A ground-state bootstrap for a spin-½ chain with XXZ, ZXX, XX, XZ and ZX terms

Each site n ∈ ℤ has a spin ½, with Pauli matrices Xₙ, Yₙ, Zₙ, and

H = Σₙ [−XₙXₙ₊₁Zₙ₊₂ − ZₙXₙ₊₁Xₙ₊₂ + XₙXₙ₊₁ + 0.25 (XₙZₙ₊₁ + ZₙXₙ₊₁)].

Without a trial state, bound ⟨XₙXₙ₊₁⟩ and the energy per site, e, in every translation-invariant ground state.

Bounds are rounded outwards (lower ones down, upper ones up). Widths and percentages come from the printed bounds.

A ground state is stationary and no local operator A can lower its energy, so ⟨[H, A]⟩ = 0 and ⟨A†[H, A]⟩ ≥ 0. Here

[H, Xₙ] = 2i(0.25Xₙ₋₁Yₙ + 0.25YₙXₙ₊₁ − Xₙ₋₂Xₙ₋₁Yₙ − YₙXₙ₊₁Xₙ₊₂),
[H, Yₙ] = 2i(−0.25Xₙ₋₁Xₙ + Xₙ₋₁Zₙ + 0.25Zₙ₋₁Zₙ − 0.25XₙXₙ₊₁ + ZₙXₙ₊₁ + 0.25ZₙZₙ₊₁ + Xₙ₋₂Xₙ₋₁Xₙ − Zₙ₋₂Xₙ₋₁Zₙ − Xₙ₋₁ZₙZₙ₊₁ − Zₙ₋₁ZₙXₙ₊₁ + XₙXₙ₊₁Xₙ₊₂ − ZₙXₙ₊₁Zₙ₊₂),
[H, Zₙ] = 2i(−Xₙ₋₁Yₙ − 0.25Zₙ₋₁Yₙ − YₙXₙ₊₁ − 0.25YₙZₙ₊₁ + Zₙ₋₂Xₙ₋₁Yₙ + Xₙ₋₁YₙZₙ₊₁ + Zₙ₋₁YₙXₙ₊₁ + YₙXₙ₊₁Zₙ₊₂).

A semidefinite program over locally translation-invariant density matrices on four spins gives only ⟨XₙXₙ₊₁⟩ ≥ −1. Each line adds one equation, or the real part of one inequality, rescaled and with its strings translated to the origin. It was picked for its gain and brevity, from up to 12 violated ones tried at that step. Its value at the previous optimum and the program's new bound follow. Any last steps that gained almost nothing are left out.
- A = 2X₁ − iY₁: ⟨4X₁ − 12X₁X₂ + 3X₁Z₂ + 3Z₁X₂ − 14X₁X₂Z₃ − 14Z₁X₂X₃⟩ ≤ 0 (was 12.00), and now ⟨XₙXₙ₊₁⟩ ≥ −0.858.
- A = X₁Y₂: ⟨X₁ − 4Z₁ + 4Z₁Z₂ − 4X₁X₃ + 4Z₁Z₃ + X₁X₂X₃ − X₁Y₂Y₃ − 4X₁Z₂X₃ − X₁Z₂Z₃ − 4X₁X₂X₃X₄ + 4X₁X₂Y₃Y₄ + 4X₁Z₂X₃Z₄⟩ = 0 (was −3.41), and now ⟨XₙXₙ₊₁⟩ ≥ −0.826.
- A = Y₁Z₂: ⟨Z₁ − 4X₁Z₂ − X₁X₂Z₃ + 4X₁Z₂Z₃ − 4Y₁Y₂X₃ − Y₁Y₂Z₃ + Z₁Z₂Z₃ + 4X₁X₂X₃Z₄ + 4Y₁Y₂X₃Z₄ − 4Z₁X₂Z₃Z₄⟩ = 0 (was −0.61), and now ⟨XₙXₙ₊₁⟩ ≥ −0.821.

Starting afresh from ⟨XₙXₙ₊₁⟩ ≤ 1:
- A = Y₁Z₂ + Z₁Y₂: ⟨8X₁X₂ + 2X₁Z₂ + 2Z₁X₂ + 8X₁X₃ + X₁Z₃ + Z₁X₃ − 8X₁X₂Z₃ − 8Z₁X₂X₃ − 4Z₁X₂X₄ − 4X₁X₃Z₄⟩ ≤ 0 (was 16.00), and now ⟨XₙXₙ₊₁⟩ ≤ 0.782.
- A = X₁Y₂: ⟨X₁ − 4Z₁ + 4Z₁Z₂ − 4X₁X₃ + 4Z₁Z₃ + X₁X₂X₃ − X₁Y₂Y₃ − 4X₁Z₂X₃ − X₁Z₂Z₃ − 4X₁X₂X₃X₄ + 4X₁X₂Y₃Y₄ + 4X₁Z₂X₃Z₄⟩ = 0 (was −8.36), and now ⟨XₙXₙ₊₁⟩ ≤ 0.619.
- A = Z₁Y₂ − iZ₁Z₂: ⟨8X₁ + 4Z₁ + 16X₁X₂ − 5X₁Z₂ + 5Z₁X₂ − 8Z₁X₃ + 8X₁X₂X₃ − 12X₁X₂Z₃ − 18Z₁X₂X₃ − 8Z₁X₂X₃X₄⟩ ≤ 0 (was 6.72), and now ⟨XₙXₙ₊₁⟩ ≤ 0.599.
- A = X₁ + iY₁: ⟨4X₁ − 24X₁X₂ − 3X₁Z₂ − 3Z₁X₂ + 16X₁X₂Z₃ + 16Z₁X₂X₃⟩ ≥ 0 (was −4.23), and now ⟨XₙXₙ₊₁⟩ ≤ 0.575.

Starting afresh from e ≤ 1.887:
- A = Z₁ + iY₁X₂: ⟨8Z₁ − 8X₁X₂ − X₁Z₂ − 2Z₁X₂ − 4X₁X₃ − Z₁X₃ + 8X₁X₂Z₃ + 12Z₁X₂X₃ + 4Z₁X₂X₄⟩ ≥ 4 (was −24.77), and now e ≤ 0.352.
- A = Y₁ + 2Y₂ + 2iY₁Y₂: ⟨36X₁X₂ + 15X₁Z₂ + 7Z₁X₂ − 8Z₁Z₂ − 46X₁X₂Z₃ − 16X₁Z₂X₃ + 12X₁Z₂Z₃ − 46Z₁X₂X₃ + 12Z₁Z₂X₃ + 16Z₁Z₂Z₃⟩ ≤ 0 (was 28.55), and now e ≤ 0.250.
- A = Y₁Z₂: ⟨8X₁X₂ + 3X₁Z₂ + Z₁X₂ − 12X₁X₂Z₃ − 4Z₁X₂X₃⟩ ≤ 0 (was 3.36), and now e ≤ 0.142.

The state may be averaged over complex conjugation and over the Pauli strings that commute with H, which settles many equations. With the remaining ones that fit the window (for single strings A within it), and the inequalities of all A on k adjacent spins, the bounds are as follows. Widths are those of e, relative to the estimate |e| ≈ 1.61456 from the trial state below.

spins | k | equations | ⟨XₙXₙ₊₁⟩ | e | width / |e| | time
3 | 1 | 1 | −0.862 to 0.753 | −2.156 to 0.141 | 142% | 0.04 s
4 | 2 | 5 | −0.791 to 0.529 | −1.746 to −0.049 | 105% | 0.1 s
5 | 3 | 22 | −0.756 to 0.287 | −1.6232 to −0.642 | 61% | 1 s
6 | 3 | 94 | −0.745 to 0.188 | −1.620 to −0.703 | 57% | 30 s

A matrix-product state of bond dimension 32 has ⟨XₙXₙ₊₁⟩ = −0.7389 and proves e ≤ −1.61456. On five spins:

conditions | ⟨XₙXₙ₊₁⟩
equations only | −0.756 to 0.796
equations, k = 1 | −0.756 to 0.519
equations, k = 2 | −0.756 to 0.496
equations, k = 3 | −0.756 to 0.287
e ≤ −1.61456 only | −0.784 to −0.637
equations, k = 3, e ≤ −1.61456 | −0.746 to −0.682

The interval from commutators, of width 1.043, is 7.1 times wider than the one from the trial energy, of width 0.147. On five spins positivity alone gives e ≥ −1.6261, and commutators raise that to −1.6232, closing about 25% of its gap to −1.61456. Without a trial state, the best bounds are −0.745 ≤ ⟨XₙXₙ₊₁⟩ ≤ 0.188 and −1.620 ≤ e ≤ −0.703. They come from the first table's row for six spins. The programs' certificates are not printed.